Is CsOH linear or bent?

Let ρ be the departure of the Cs–O–H angle of CsOH from 180°, in radians, and model the bend as motion in a whole plane with radius ρ. In cm⁻¹,

H = −20.4∇² + V, V = 1579ρ² − 325ρ⁴ + 68ρ⁶.

V was fitted to CCSD(T)/def2-TZVPP energies along a relaxed scan to ρ = 1.4 (rms error 1 cm⁻¹), and K = 20.4 comes from the mass-weighted length of that path's inner part; the rounded numbers define H. Its levels E(n, ℓ) have n radial nodes and angular momentum ℓ. Bound γ = 1 − 4[E(0,1) − E(0,0)]/[E(1,0) − E(0,0)], which is −1 for a harmonic linear molecule and +1 for a rigidly bent one. All claims are about this model, not about experiment.

Bounds, including derived ones, are rounded outwards (lower ones down, upper ones up). Slacks come from the printed numbers.

V is lowest at 180°, with harmonic quantum 2√(20.4·1579) = 359.0. Put t = ρ². The uncertainty relation in sector ℓ is ⟨−∇²⟩⟨t⟩ ≥ (ℓ + 1)², so a line under V(t) gives a bound. V exceeds its tangent at t = b by (−325 + 136b + 68t)(t − b)², which is nonnegative only for b ≥ 2.38. For ℓ = 0, b = 2.39 gives −0.23 + 2√(20.4·1190.7684), so E(0,0) ≥ 311. For ℓ = 1, b = 2.39 gives −0.23 + 4√(20.4·1190.7684), so E(0,1) ≥ 623. For ℓ = 2, b = 2.39 gives −0.23 + 6√(20.4·1190.7684), so E(0,2) ≥ 934.

From above, the radial function ρ^p exp(−kt) has ⟨tʲ⟩ = (p + 1)…(p + j)/(2k)ʲ and kinetic energy 2Kk(1 + ℓ²/p), or 2Kk at ℓ = 0. For ℓ = 0, p = 0 and k = 4.2 give kinetic energy 171.3600 and ⟨V⟩ = 187.9762 − 9.2120 + 0.6884, so E(0,0) ≤ 350.813. For ℓ = 1, p = 1 and k = 4.11 give kinetic energy 335.376 and ⟨V⟩ = 384.185 − 28.860 + 2.938, so E(0,1) ≤ 693.64. For ℓ = 2, p = 2 and k = 4.02 give kinetic energy 492.048 and ⟨V⟩ = 589.179 − 60.333 + 7.850, so E(0,2) ≤ 1028.75.

Barta's bound, the least local energy Hψ/ψ of a nodeless radial function, can follow the shape of V. The function exp(−2.301t)(1 + 0.222t)^(−9) has local energy

(350.798 + 154.284t + 26.9386t² − 19.7732t³ + 14.1747t⁴ + 3.35131t⁵)/(1 + 0.222t)²,

which dips to 350.7324 at t = 0.11. The table gives its minimum, checked by Sturm's theorem, and each bound's slack, which is its distance to the opposite bound in the last row of the final table, relative to the zero-point energy 350.8.

ℓ | Barta's function | bound | slack | slack of the tangent | slack from above
0 | exp(−2.301t)(1 + 0.222t)^(−9) | 350.732 | 0.012% | 11% | 0.011%
1 | ρ exp(−2.5344t)(1 + 0.256t)^(−6.7) | 693.450 | 0.024% | 20% | 0.030%
2 | ρ² exp(−2.494t)(1 + 0.255t)^(−6.7) | 1028.40 | 0.046% | 27% | 0.054%

E(1,0) has a node, so Barta's bound does not reach it. Write V = −747 + 1465ρ² + (83 + 68ρ²)(ρ² − 3)², and replace the square of R = ρ² − 3 by RPR ≤ R², where P projects on N states of the oscillator in front (and likewise for ρR, with ρ times those states), as Bazley and Fox do. That lowers every level and leaves a finite matrix. With Ritz values from above, in N + 2 states:

N | E(0,0) | E(0,1) | E(0,2) | E(1,0) | γ | time
1 | [318, 351] | [654, 694] | [994, 1029] | [374, 1022] | [−65, 0] | 10 ms
2 | [350.744, 350.774] | [693.484, 693.534] | [1028.512, 1028.562] | [1004, 1022] | [−1.100, −1.042] | 10 ms
3 | [350.77272, 350.77344] | [693.5314, 693.5339] | [1028.5560, 1028.5616] | [1021.025, 1021.090] | [−1.04557, −1.04534] | 10 ms
4 | [350.77343, 350.77344] | [693.53386, 693.53387] | [1028.5615, 1028.5616] | [1021.0817, 1021.0898] | [−1.04539, −1.04536] | 10 ms
5 | [350.77343, 350.77344] | [693.53386, 693.53387] | [1028.5615, 1028.5616] | [1021.0897, 1021.0898] | [−1.04537, −1.04536] | 10 ms

So in this model CsOH is close to the linear limit. E(1,0) − E(0,2), which is zero for an oscillator, lies in [−7.4719, −7.4717].

Gaps and ratios use the printed bounds unless stated. Intermediate decimals and uncertified values are each rounded from full precision. The verdict uses the row N = 5.